BC₂¹⁶⁺ as an unsymmetric line: a lower bound from the local energy, built term by term

An electron moves around these fixed nuclei, with positions (x, y, z) in bohr:
  1: charge 5 at (0, 0, 0.078)
  2: charge 6 at (0, 0, 0.578)
  3: charge 6 at (0, 0, −0.622)
E is the ground-state energy. In atomic units, without the constant repulsion between the nuclei, H = −∇²/2 + V, where V is the sum over the nuclei of −(charge)/(distance from the nucleus). Write Δ for ∇².
A variational calculation with many Gaussians gives E ≈ −35.479 (computed). The task is to prove a lower bound without a basis set.

Terms that are alike share a coefficient, and are written as sums:
  Σ is over all the nuclei
  Σ_A is over nucleus 1
  Σ_B is over nucleus 2
  Σ_C is over nucleus 3
  Σ_K is over the pair (1, 2), 0.50 apart
  Σ_L is over the pair (1, 3), 0.70 apart
  Σ_M is over the pair (2, 3), 1.2 apart
  Σ_T is over the triple (1, 2, 3)
Inside a sum, a, b and d are the electron's distances from the first, second and third nucleus. So |∇a| = 1 and Δa = 2/a, and c = ∇a·∇b is the cosine of the angle between the directions to the two nuclei. Also r² = x² + y² + z².

The local energy of φ = exp(−S) is
  W = Hφ/φ = V + ΔS/2 − |∇S|²/2.
For any state ψ, integration by parts gives ⟨ψ|H − W|ψ⟩ = ∫|∇ψ − ψ∇φ/φ|²/2 ≥ 0, so E ≥ inf W (Barta's inequality). Here S must be finite inside the region. It may have cusps, but no kink across a surface, which would add a delta function to W. W is concave in the coefficients of S, so optimizing them is a convex problem with one constraint for each configuration, and only a few constraints are active. Adding a multiple of f to S changes W at the rate Δf/2 − ∇S·∇f. It can raise the best bound by at most its coefficient times the sum of these rates, weighted by the active constraints' Lagrange multipliers. Limits are for ε → 0⁺. Where W diverges, the constraint is that its leading coefficient is not negative, and the rates are those of that coefficient. The rates use the printed coefficients. Multipliers and optimized values are only computed. The multipliers add up to 1, apart from those where W diverges, and negligible ones are left out. “Proved” means that W ≥ the bound was verified for all configurations by interval arithmetic on boxes, with 1/r as a coordinate far away, and with each pole bounded through its coefficient. Proved bounds are rounded down, and the gaps and their percentages come from the bounds and E as printed.

Start with S = α Σ_A(a) + β Σ_B(a) + γ Σ_C(a), a product of orbitals on all the nuclei. W's poles at the nuclei must not be negative, so α ≥ 5, β ≥ 6 and γ ≥ 6. But far away all the ∇a are parallel, so |∇S|² tends to at least 289, and the best bound is only −289/2. S needs each cusp only near its own nucleus.

Each new term comes from a scan of simple ones, with additive constants sized from the variational calculation. Every candidate in turn is added, with all the coefficients roughly optimized, and one is picked by how close its bound comes to the computed E, with a penalty for a long formula. The other candidates shown are sampled afterwards, favouring those that gain, but leaving out any that beat it or nearly tie. Pairs of the candidates shown are tried too, though some may be skipped. A pair is kept only if it looks clearly better than those tried that include the term picked and have no tiny coefficient. The search also tries dropping a term that it added earlier. These tries are reported only when they are adopted.

Round 1. About 270 candidates are tried for a term δf, including these:
  f = ln(Σ_A(exp(−8a)) + 0.7 Σ_B(exp(−8a)) + Σ_C(exp(−8a))).
  f = ln(Σ(a)), for which, with m for the sum, ∇m = Σ((1)∇a), Δm = Σ(2/a) and Δf = Δm/m − |∇m|²/m².
  f = Σ_K((a − b)³), Δf = Σ_K(−6a²/b + 30a + 6b²/a − 30b − 12ac + 12bc).
  f = ln(Σ(exp(−5a))), for which, with m for the sum, ∇m = Σ((−5 exp(−5a))∇a), Δm = Σ((25 − 10/a) exp(−5a)) and Δf = Δm/m − |∇m|²/m².
  f = Σ_L(1/(0.2 + ab)), Δf = Σ_L(−2a/(b(0.2 + ab)²) − 2b/(a(0.2 + ab)²) − 2c/(0.2 + ab)² + 2a²/(0.2 + ab)³ + 2b²/(0.2 + ab)³ + 4abc/(0.2 + ab)³).
  f = Σ_C(a²/(0.2 + a)), Δf = Σ_C(6/(0.2 + a) − 6a/(0.2 + a)² + 2a²/(0.2 + a)³).
With all the coefficients optimized again:
  f | best δ | bound
  ln(Σ_A(exp(−8a)) + 0.7 Σ_B(exp(−8a)) + Σ_C(exp(−8a))) | −0.61 | −40.9
  ln(Σ(a)) | 17 | −100.8
  Σ_K((a − b)³) | no gain (meaning under about 1% of what is left to gain)
  ln(Σ(exp(−5a))) | −1.1 | −36.9
  Σ_L(1/(0.2 + ab)) | −1.1 | −68.8
  Σ_C(a²/(0.2 + a)) | no gain
Keep ln(Σ(exp(−5a))), so that S = α Σ_A(a) + β Σ_B(a) + γ Σ_C(a) + δ ln(Σ(exp(−5a))).
With δ = −1.11, γ = 0.7, β = 1.2 and α = 0.02, E ≥ −36.92 is proved, which leaves a gap of 1.4 to the computed E.
At the optimum, the active constraints are:
  (1) (0.16, 0, 0.34), 0.29 from nucleus 2: multiplier 0.76
  (2) (0, 0, 0.73), 0.15 from nucleus 2: multiplier 0.14
  (3) (0, 0, −0.71), 0.088 from nucleus 3: multiplier 0.1
  (4) (ε, 0, 0.078), on nucleus 1: εW → α − 4.5δ − 5 (to three digits), multiplier 0.26

Round 2. About 260 candidates are tried for a term ηf, including these:
  f = z²/√(0.05 + r²), Δf = −7z²/((0.05 + r²)√(0.05 + r²)) + 3r²z²/((0.05 + r²)²√(0.05 + r²)) + 2/√(0.05 + r²).
  f = Σ_M(a/(1 + b)), Δf = Σ_M(2/(a(1 + b)) − 2a/(b(1 + b)²) − 2c/(1 + b)² + 2a/(1 + b)³).
  f = ln(1.5 Σ_A(exp(−3a)) + Σ_B(exp(−3a)) + Σ_C(exp(−3a))).
  f = Σ_L(ln(a² + b²)), Δf = Σ_L(12/(a² + b²) − 4a²/(a² + b²)² − 4b²/(a² + b²)² − 8abc/(a² + b²)²).
  f = Σ_K(ln(a + b)), Δf = Σ_K(2/(a(a + b)) + 2/(b(a + b)) − 2(1 + c)/(a + b)²).
  f = ln(Σ_A(exp(−3a)) + Σ_B(exp(−3a)) + 0.7 Σ_C(exp(−3a))).
With all the coefficients optimized again:
  f | rates at (1), (2), (3), (4) | weighted sum | best η | bound
  z²/√(0.05 + r²) | 0.21, −9.0, −9.0, 0 | −2.0 | −0.20 | −36.70
  Σ_M(a/(1 + b)) | 0.72, −0.36, −10, 0 | −0.50 | −0.67 | −36.71
  ln(1.5 Σ_A(exp(−3a)) + Σ_B(exp(−3a)) + Σ_C(exp(−3a))) | −0.97, 6.7, −6.4, −2.4 | −1.1 | −0.78 | −36.36
  Σ_L(ln(a² + b²)) | 1.4, −12, −15, 0 | −2.1 | −0.065 | −36.75
  Σ_K(ln(a + b)) | 2.89, −11.6, −6.68, 2.00 | 0.42 | no gain
  ln(Σ_A(exp(−3a)) + Σ_B(exp(−3a)) + 0.7 Σ_C(exp(−3a))) | −0.68, 5.7, −6.3, −2.3 | −0.95 | −1.1 | −36.21
Keep ln(Σ_A(exp(−3a)) + Σ_B(exp(−3a)) + 0.7 Σ_C(exp(−3a))), so that S = α Σ_A(a) + β Σ_B(a) + γ Σ_C(a) + δ ln(Σ(exp(−5a))) + η ln(Σ_A(exp(−3a)) + Σ_B(exp(−3a)) + 0.7 Σ_C(exp(−3a))).
With η = −1.1, δ = −0.6, γ = 0.4, β = 0.74 and α = −0.19, E ≥ −36.23 is proved, which leaves a gap of 0.75.
At the optimum, the active constraints are:
  (1) (0.18, 0, 0.49), 0.20 from nucleus 2: multiplier 0.81
  (2) (0.001, 0, 0.685), 0.11 from nucleus 2: multiplier 0.12
  (3) (0.08, 0, 0.03), 0.093 from nucleus 1: multiplier 0.04
  (4) (0, 0, 0.02), 0.058 from nucleus 1: multiplier 0.02
  (5) (0, 0, −0.67), 0.048 from nucleus 3: multiplier 0.01

Round 3. About 250 candidates are tried for a term ζf, including these:
  f = Σ_K((a − b)²), Δf = Σ_K(12 − 4a/b − 4b/a − 4c).
  f = Σ_M(ab/(a + b)), Δf = Σ_M(2a/(b(a + b)) + 2b/(a(a + b)) + 2c/(a + b) − 2a(2 + c)/(a + b)² − 2b(2 + c)/(a + b)² + 4ab(1 + c)/(a + b)³).
  f = Σ_C(a²/(1 + a)), Δf = Σ_C(6/(1 + a) − 6a/(1 + a)² + 2a²/(1 + a)³).
  f = Σ_L((a − b)³), Δf = Σ_L(−6a²/b + 30a + 6b²/a − 30b − 12ac + 12bc).
  f = Σ_L(ab/(a + b)), Δf = Σ_L(2a/(b(a + b)) + 2b/(a(a + b)) + 2c/(a + b) − 2a(2 + c)/(a + b)² − 2b(2 + c)/(a + b)² + 4ab(1 + c)/(a + b)³).
  f = ln(Σ(1/(1 + a)⁴)), for which, with m for the sum, ∇m = Σ((−4/(1 + a)⁵)∇a), Δm = Σ(20/(1 + a)⁶ − 8/(a(1 + a)⁵)) and Δf = Δm/m − |∇m|²/m².
  f = ln(Σ_A(exp(−12a)) + Σ_B(exp(−12a)) + 0.1 Σ_C(exp(−12a))).
With all the coefficients optimized again:
  f | rates at (1), (2), (3), (4), (5) | weighted sum | best ζ | bound
  Σ_K((a − b)²) | 2.3, −7.7, −6.0, −15, −0.54 | 0.39 | no gain
  Σ_M(ab/(a + b)) | −0.62, 1.2, −0.53, −0.37, 12 | −0.27 | −1.5 | −36.00
  Σ_C(a²/(1 + a)) | 0.44, −5.2, 2.9, 4.7, 2.1 | −0.037 | no gain
  Σ_L((a − b)³) | −0.11, 1.3, −3.7, −2.4, −29 | −0.42 | −0.28 | −36.17
  Σ_L(ab/(a + b)) | 0.14, −3.3, 2.9, 8.4, 11 | 0.11 | no gain
  ln(Σ(1/(1 + a)⁴)) | 3.1, −1.4, −11, −29, −40 | 0.92 | 0.29 | −36.07
  ln(Σ_A(exp(−12a)) + Σ_B(exp(−12a)) + 0.1 Σ_C(exp(−12a))) | 6.8, −25, −63, −140, −160 | −4.4 | −0.0044 | −36.19
Keep Σ_M(ab/(a + b)), so that S = α Σ_A(a) + β Σ_B(a) + γ Σ_C(a) + δ ln(Σ(exp(−5a))) + η ln(Σ_A(exp(−3a)) + Σ_B(exp(−3a)) + 0.7 Σ_C(exp(−3a))) + ζ Σ_M(ab/(a + b)).
With ζ = −1.5, η = −1.6, δ = −0.53, γ = 0.99, β = 1.2 and α = −1.048, E ≥ −36.02 is proved, which leaves a gap of 0.54.
At the optimum, the active constraints are:
  (1) (0.213, 0, 0.515), 0.22 from nucleus 2: multiplier 0.94
  (2) (0.06, 0, 0.41), 0.18 from nucleus 2: multiplier 0.06
  (3) (ε, 0, 0.578), on nucleus 2: εW → β − 4.61δ − 2.41η + ζ − 6 (to three digits), multiplier 0.66
  (4) (ε, 0, 0.078), on nucleus 1: εW → α − 4.5δ − 2.29η − 5 (to three digits), multiplier 0.49
  (5) (ε, 0, −0.622), on nucleus 3: εW → γ − 4.84δ − 2.47η + ζ − 6 (to three digits), multiplier 0.38

Round 4. About 240 candidates are tried for a term κf, including these:
  f = ln(Σ_A(exp(−3a)) + Σ_B(exp(−3a)) + 10 Σ_C(exp(−3a))).
  f = ln(Σ_A(exp(−5a)) + Σ_B(exp(−5a)) + 30 Σ_C(exp(−5a))).
  f = Σ_T(abd/(a + b + d)³).
  f = Σ_B(1/(0.05 + a²)), Δf = Σ_B(8a²/(0.05 + a²)³ − 6/(0.05 + a²)²).
  f = Σ_L((a − b)²/(a + b)²), Δf = Σ_L(4(a − b)/(a(a + b)²) − 4(a − b)/(b(a + b)²) + 4(1 − c)/(a + b)² − 4(a − b)²/(a(a + b)³) − 4(a − b)²/(b(a + b)³) + 12(1 + c)(a − b)²/(a + b)⁴).
One more from the sample is left out, because its weighted sum of rates is unreliable.
With all the coefficients optimized again:
  f | rates at (1), (2), (3), (4), (5) | weighted sum | best κ | bound
  ln(Σ_A(exp(−3a)) + Σ_B(exp(−3a)) + 10 Σ_C(exp(−3a))) | 4.8, −5.9, −2.0, −1.2, −3.0 | 1.1 | 0.23 | −35.81
  ln(Σ_A(exp(−5a)) + Σ_B(exp(−5a)) + 30 Σ_C(exp(−5a))) | 10, −5.2, −4.3, −2.5, −5.0 | 3.1 | 0.072 | −35.83
  Σ_T(abd/(a + b + d)³) | −0.16, 0.013, 0.12, 0.20, 0.12 | 0.073 | 0.60 | −35.98
  Σ_B(1/(0.05 + a²)) | 140, −88, 0, 0, 0 | 130 | 0.0011 | −35.94
  Σ_L((a − b)²/(a + b)²) | 1.2, −2.3, 0, −5.7, −5.7 | −4.0 | −0.054 | −35.86
Keep ln(Σ_A(exp(−3a)) + Σ_B(exp(−3a)) + 10 Σ_C(exp(−3a))), so that S = α Σ_A(a) + β Σ_B(a) + γ Σ_C(a) + δ ln(Σ(exp(−5a))) + η ln(Σ_A(exp(−3a)) + Σ_B(exp(−3a)) + 0.7 Σ_C(exp(−3a))) + ζ Σ_M(ab/(a + b)) + κ ln(Σ_A(exp(−3a)) + Σ_B(exp(−3a)) + 10 Σ_C(exp(−3a))).
With κ = 0.23, ζ = −1.4, η = −2, δ = −0.416, γ = 1.13, β = 1.116 and α = −1.17, E ≥ −35.82 is proved, which leaves a gap of 0.34.
At the optimum, the active constraints are:
  (1) (0.123, 0, 0.481), 0.16 from nucleus 2: multiplier 0.5
  (2) (0.36, 0, 0.04), 0.36 from nucleus 1: multiplier 0.37
  (3) (0, 0, 0.7), 0.12 from nucleus 2: multiplier 0.13
  (4) (ε, 0, 0.078), on nucleus 1: εW → α − 4.5δ − 2.29η − 1.23κ − 5 (to three digits), multiplier 0.8
  (5) (ε, 0, −0.622), on nucleus 3: εW → γ − 4.84δ − 2.47η + ζ − 2.96κ − 6 (to three digits), multiplier 0.11

Round 5. About 230 candidates are tried for a term νf, including these:
  f = Σ_L(a/(1 + b)), Δf = Σ_L(2/(a(1 + b)) − 2a/(b(1 + b)²) − 2c/(1 + b)² + 2a/(1 + b)³).
  f = Σ_L((a − b)²/(a + b)²).
  f = Σ_L(a/(0.2 + b)), Δf = Σ_L(2/(a(0.2 + b)) − 2a/(b(0.2 + b)²) − 2c/(0.2 + b)² + 2a/(0.2 + b)³).
  f = Σ_B(√(0.05 + a²)), Δf = Σ_B(3/√(0.05 + a²) − a²/((0.05 + a²)√(0.05 + a²))).
With all the coefficients optimized again:
  f | rates at (1), (2), (3), (4), (5) | weighted sum | best ν | bound
  Σ_L(a/(1 + b)) | 0.76, −1.9, −1.8, 0.59, −0.70 | −0.16 | −0.36 | −35.77
  Σ_L((a − b)²/(a + b)²) | −0.37, 4.4, 1.7, −5.7, −5.7 | −3.5 | −0.027 | −35.74
  Σ_L(a/(0.2 + b)) | 0.96, −3.3, −2.2, 1.1, −17 | −2.0 | −0.11 | −35.79
  Σ_B(√(0.05 + a²)) | 2.3, −2.6, 2.0, 0, 0 | 0.45 | 0.090 | −35.80
Keep Σ_L((a − b)²/(a + b)²), so that S = α Σ_A(a) + β Σ_B(a) + γ Σ_C(a) + δ ln(Σ(exp(−5a))) + η ln(Σ_A(exp(−3a)) + Σ_B(exp(−3a)) + 0.7 Σ_C(exp(−3a))) + ζ Σ_M(ab/(a + b)) + κ ln(Σ_A(exp(−3a)) + Σ_B(exp(−3a)) + 10 Σ_C(exp(−3a))) + ν Σ_L((a − b)²/(a + b)²).
With ν = −0.03, κ = 0.2, ζ = −1.55, η = −1.9, δ = −0.442, γ = 1.214, β = 1.33 and α = −1.256, E ≥ −35.76 is proved, which leaves a gap of 0.28.

In all, S = −1.256 Σ_A(a) + 1.33 Σ_B(a) + 1.214 Σ_C(a) − 0.442 ln(Σ(exp(−5a))) − 1.9 ln(Σ_A(exp(−3a)) + Σ_B(exp(−3a)) + 0.7 Σ_C(exp(−3a))) − 1.55 Σ_M(ab/(a + b)) + 0.2 ln(Σ_A(exp(−3a)) + Σ_B(exp(−3a)) + 10 Σ_C(exp(−3a))) − 0.03 Σ_L((a − b)²/(a + b)²)
gives E ≥ −35.76. The gap is 0.79% of the binding energy, −E.